Barta bounds for the 4dσ level of FB¹³⁺ at R = 2

An electron in ℝ³ has H = −½Δ − 9/r_A − 5/r_B in atomic units, with A and B fixed 2 apart. With ξ = (r_A+r_B)/2 and η = (r_B−r_A)/2, 4dσ is f(ξ)g(η), where f has one node and g has 2 nodes. We enclose its energy E without any integral.

Bounds are rounded outwards (lower ones down, upper ones up). Gaps come from the printed bounds.

For E = −(1/2)p², 2r_Ar_B(H−E) acts on fg as the sum of
X = −(ξ²−1)∂² − 2ξ∂ + p²(ξ²−1) − 28ξ and Y = −(1−η²)∂² + 2η∂ + p²(1−η²) − 8η.
X's second eigenvalue α and Y's third β grow with p and cancel at 4dσ, so α + β ≥ 0 at some p proves E ≥ −(1/2)p². Barta's inequality, applied between the nodes, keeps them within the ranges of Xf/f and Yg/g for trial functions with the right numbers of nodes. These ratios have poles unless Xf and Yg vanish at the nodes.

From below, take p = 3.65, t = (ξ−1)/(ξ+1) in [0,1), and f = (ξ+1)^(2.84) e^(−3.65ξ)h(t). Then Xf/f has the term (7.3×3.84 − 28)ξ ≥ 0.032, and the rest is −23.572 − 8.0656t − [t(1−t)²h″ + (1 − 10.92t − 4.68t²)h′]/h. Put h = (t−0.091)exp(∫v dt) with v ≈ 0.2159, which makes Xf vanish at 0.091. That makes the rest
−12.7989 − 0.2496t + 0.6720t² − 0.0466t³,
whose turning and end values are −12.7989 at t = 0, −12.8224 at 0.19 and −12.4231 at 1. Adding the ξ term's 0.032, α ≥ −12.791.
Put g = (η+0.09)(η−0.86)exp(∫v dη) with v = ℓ + (η+0.09)(η−0.86)(−0.36), where ℓ ≈ 1.0839 + 1.3559η has the least degree that makes Yg vanish at −0.09 and 0.86. Then Yg/g = 13.3225 − 8η − 13.3225η² − (1−η²)(2.8692 + 2.9113η + 1.8665η² − 1.1758η³ + 0.1296η⁴) + 2η(1.1118 + 1.6331η − 0.36η²) − (−3.7189 − 7.8638η − 5.9779η² + 1.44η³), the last bracket coming from differentiating the factor (η+0.09)(η−0.86). That is
14.1723 − 0.8239η − 3.0757η² + 1.9271η³ + 1.7369η⁴ − 1.1758η⁵ + 0.1296η⁶,
whose turning and end values are 13.0356 at η = −1, 12.9203 at −0.90, 14.2239 at −0.12, 12.8583 at 0.90 and 12.8903 at 1. So β ≥ 12.858, α + β ≥ 0.067, and E ≥ −(1/2)(3.65)² ≥ −6.67. Here and below, coefficients are shown rounded, but each step and value uses the exact ones.

From above, take p = 3.56, and f = (ξ+1)^(2.93) e^(−3.56ξ)h(t). Then Xf/f has the term (7.12×3.93 − 28)ξ ≤ −0.0184, and the rest is −23.792 − 8.585t − [t(1−t)²h″ + (1 − 10.38t − 4.86t²)h′]/h. Put h = (t−0.095)exp(∫v dt) with v ≈ 0.193, which makes Xf vanish at 0.095. That makes the rest
−13.458 − 1.030t + 0.625t² − 0.037t³,
whose turning and end values are −13.458 at t = 0, −13.906 at 0.90 and −13.900 at 1. Adding the ξ term's −0.0184, α ≤ −13.47.
Put g = (η+0.12)(η−0.86)exp(∫v dη) with v = ℓ + (η+0.12)(η−0.86)(−0.35), where ℓ ≈ 1.068 + 1.412η has the least degree that makes Yg vanish at −0.12 and 0.86. Then Yg/g = 12.674 − 8η − 12.674η² − (1−η²)(2.890 + 2.990η + 2.019η² − 1.170η³ + 0.123η⁴) + 2η(1.104 + 1.671η − 0.35η²) − (−3.545 − 7.762η − 6.165η² + 1.4η³)
= 13.328 − 1.020η − 2.295η² + 2.059η³ + 1.896η⁴ − 1.170η⁵ + 0.123η⁶,
whose turning and end values are 13.181 at η = −1, 12.812 at −0.81, 13.428 at −0.19, 12.468 at 0.69 and 12.921 at 1. So β ≤ 13.43, α + β ≤ −0.04, and E ≤ −(1/2)(3.56)² ≤ −6.33.

At p = 3.65, α's floor −12.791 becomes −24.77 with the node 0.091 at 0.081 and −14.57 with the node 0.091 at 0.101. At p = 3.65, β's floor 12.858 becomes 12.68 with the node −0.09 at −0.14, 12.68 with the node −0.09 at −0.04, 6.79 with the node 0.86 at 0.81, 7.31 with the node 0.86 at 0.91 and 11.81 without the coefficient −0.36. Without (ξ+1)^(2.84), Xf/f would fall like −20.7ξ and give no bound.

Tuning p, the nodes and the polynomials in the two exponents, of the listed degrees in t and η, gives these bounds on E. It starts from a fit to the finite-difference results below. The slack is how far the floors lie under α and β at the true p.
degrees | lower | upper | gap/(−E) | slack under α, β | time
1, 2 | −6.70 | −6.26 | 6.7% | 0.01, 0.4 | 0.1 s
1, 3 | −6.61 | −6.41 | 3.1% | 0.01, 0.2 | 0.1 s
2, 4 | −6.574 | −6.527 | 0.72% | 0.002, 0.06 | 90 ms
2, 5 | −6.5591 | −6.5493 | 0.15% | 0.002, 0.01 | 70 ms
3, 6 | −6.5578 | −6.5525 | 0.081% | 7×10⁻⁶, 0.009 | 0.1 s
4, 8 | −6.55531 | −6.55471 | 0.0092% | <10⁻⁶, 0.0009 | 0.1 s
5, 10 | −6.555068 | −6.555009 | 0.00090% | <10⁻⁶, 8×10⁻⁵ | 0.1 s

Finite differences, uncertified, give E ≈ −6.55504 and α = −β ≈ −13.05, with f vanishing at t ≈ 0.092 and g vanishing at η ≈ −0.101 and 0.861.